Sturm sequences for eleven bosons that pair into molecules

Atoms a and molecules b are bosons with a†a + 2b†b = 11, and H = Ub†²b² + δb†b + g(b†a² + h.c.). Enclose the two lowest levels E₀ and E₁ for
  (a) U = −2, δ = −1, g = 2
  (b) U = −2, δ = 1, g = 1
  (c) U = 3, δ = −1, g = 2
  (d) U = 1, δ = 2, g = 1

Bounds are rounded outwards (lower ones down, upper ones up), and square roots are rounded up. Percentages come from the rounded numbers as printed, and are rounded up.

(a) In the states with k molecules, for k = 0 to 5, H is tridiagonal, and the squared element from k to k + 1 is cₖ = g²(k + 1)(11 − 2k)(10 − 2k). The diagonal is d = (0, −1, −6, −15, −28, −45), and c = (440, 576, 504, 320, 120). With √c ≤ (21, 24, 22.5, 17.9, 11), Gershgorin gives E₀ ≥ −56.9. Gaussian elimination writes H − E as a sum of squares, weighted by the pivots q₀ = d₀ − E and qₖ₊₁ = dₖ₊₁ − E − cₖ/qₖ. By Sylvester's law of inertia, as many are negative as there are levels below E. They are exact fractions, shown rounded:
E | pivots (rounded) | levels below E
−54.1 | 54.10, 44.97, 35.29, 24.82, 13.21, 0.01 | 0
−54 | 54.00, 44.85, 35.16, 24.66, 13.03, −0.21 | 1
−43.6 | 43.60, 32.51, 19.88, 3.25, −82.87, 0.05 | 1
−43.5 | 43.50, 32.39, 19.71, 2.93, −93.55, −0.22 | 2
So −54.1 < E₀ < −54 and −43.6 < E₁ < −43.5. E₁ − E₀ is 10.5 to within 1.0%.

(b) The diagonal is d = (0, 1, −2, −9, −20, −35), and c = (110, 144, 126, 80, 30). With √c ≤ (10.5, 12, 11.3, 9, 5.5), Gershgorin gives E₀ ≥ −40.5.
E | pivots (rounded) | levels below E
−37.2 | 37.20, 35.24, 31.11, 24.15, 13.89, 0.04 | 0
−37.1 | 37.10, 35.14, 31.00, 24.04, 13.77, −0.08 | 1
−25.6 | 25.60, 22.30, 17.14, 9.25, −3.05, 0.44 | 1
−25.5 | 25.50, 22.19, 17.01, 9.09, −3.30, −0.41 | 2
So −37.2 < E₀ < −37.1 and −25.6 < E₁ < −25.5. E₁ − E₀ is 11.6 to within 0.9%.

(c) The diagonal is d = (0, −1, 4, 15, 32, 55), and c = (440, 576, 504, 320, 120). With √c ≤ (21, 24, 22.5, 17.9, 11), Gershgorin gives E₀ ≥ −46.
E | pivots (rounded) | levels below E
−34.7 | 34.70, 21.02, 11.30, 5.09, 3.81, 58.17 | 0
−34.6 | 34.60, 20.88, 11.02, 3.86, −16.37, 96.93 | 1
−9.9 | 9.90, −35.54, 30.11, 8.16, 2.68, 20.09 | 1
−9.8 | 9.80, −36.10, 29.76, 7.86, 1.10, −44.21 | 2
So −34.7 < E₀ < −34.6 and −9.9 < E₁ < −9.8. E₁ − E₀ is 24.8 to within 0.5%.

(d) The diagonal is d = (0, 2, 6, 12, 20, 30), and c = (110, 144, 126, 80, 30). With √c ≤ (10.5, 12, 11.3, 9, 5.5), Gershgorin gives E₀ ≥ −20.5.
E | pivots (rounded) | levels below E
−14.8 | 14.80, 9.37, 5.43, 3.59, 12.49, 42.40 | 0
−14.7 | 14.70, 9.22, 5.08, 1.88, −7.84, 48.53 | 1
−2.4 | 2.40, −41.43, 11.88, 3.79, 1.29, 9.17 | 1
−2.3 | 2.30, −43.53, 11.61, 3.45, −0.92, 65.02 | 2
So −14.8 < E₀ < −14.7 and −2.4 < E₁ < −2.3. E₁ − E₀ is 12.4 to within 0.9%.